Saturation field of competing exchange on the ruby lattice with centred hexagons, J = (−1, 1, 1)

Spins 1/2 sit on the infinite ruby lattice with centred hexagons. Its 2D cell has seven sites (A, B1 to B6), and B5(0,1) is B5 shifted by (0,1) cells. Each cell's 18 bonds form three symmetry classes:
class 1, J₁ = −1: B1–B2, B1–B3, B2–B3, B4–B5, B4–B6, B5–B6 (making triangles)
class 2, J₂ = 1: B1–B4, B1–B5(0,1), B2–B4(1,0), B2–B6(0,1), B3–B5(1,0), B3–B6 (making hexagons)
class 3, J₃ = 1: A–B1, A–B2(−1,0), A–B3(−1,1), A–B4, A–B5(0,1), A–B6(−1,1) (spokes, making six-arm stars)
H = Σ J Sᵢ·Sⱼ − h Σ Sᶻᵢ counts each bond once, with ħ = 1. Bound h*, the least h at which the fully polarized state is a ground state.

Bounds are rounded outwards (lower ones down, upper ones up), and a tiny safety margin can shift even round values. Gaps come from the printed bounds.

Let p₁, p₂, p₃ average the singlet projector Π = 1/4 − S·S by class, and n average ν = 1/2 − Sᶻ. A cell's energy exceeds the polarized state's by 6p₁ − 6p₂ − 6p₃ + 7hn. Since 0 ≤ Πᵢⱼ ≤ νᵢ + νⱼ, and the antiferromagnetic couplings sum to 6 at A and 3 at B1, h* ≤ 6.

Give a magnon, or one flipped spin, the amplitudes u = 6, −1, −1, −1, −1, −1, −1 on A, B1, B2, B3, B4, B5, B6 in every cell. A bond's Π is then (Δu)²/2, and by class Σ(Δu)² is 0, 0 and 6 × 7² = 294. So h* ≥ 294/(2 × 42) = 7/2 = 3.5.

A search for compact bound states of two, three or four magnons found none that beats one magnon.

Spread the coefficients of 6p₁ − 6p₂ − 6p₃ + 7hn over a cluster to make an operator W, perhaps with added terms whose weights cancel over equivalent places. If W ≥ 0, then summing its symmetry copies shows that no state lies below the polarized one, so h* ≤ h. Here is one of 12 clusters tried with tuned weights, the best trade-off of bound and simplicity in its size range:
I, a square with two of its eight neighbours: B1, B3, B6, B4, A, A(1,−1)
The table has the best h at which a search by Newton's method certified each, to 0.001, with the number of free weights in brackets.
cluster | sites | equal weights | tuned weights | added pair terms | added three-site terms | gap relative to 3.500 | seconds
I | 6 | 3.501 | none free | none free | none free | 0.029% | 0.3

At h = 3.51, number the sites of I from 1 to 6 and share out these weights evenly:
Π, class 1, total 6: 6 over 1–2, 3–4
Π, class 2, total −6: −6 over 1–4, 2–3
Π, class 3, total −6: −6 over 1–5, 2–6, 3–6, 4–5
ν, A sites, total 3.51: 3.51 over 5, 6
ν, B sites, total 21.06: 21.06 over 1, 2, 3, 4
With 1 to 6 flipped spins, W's lowest levels are 0.0055, 0.11, 3.3, 7.3, 16, 25. Interval Cholesky factorization proves W ≥ 0.0055 outside the polarized state, where it vanishes, so h* ≤ 3.51. The table's 3.501 comes from a separate certificate at that h, with equal weights.

The best upper bound is the table's entry for I with equal weights, whose certificate isn't printed. So 3.500 ≤ h* ≤ 3.501. The two sides are only 0.001 apart.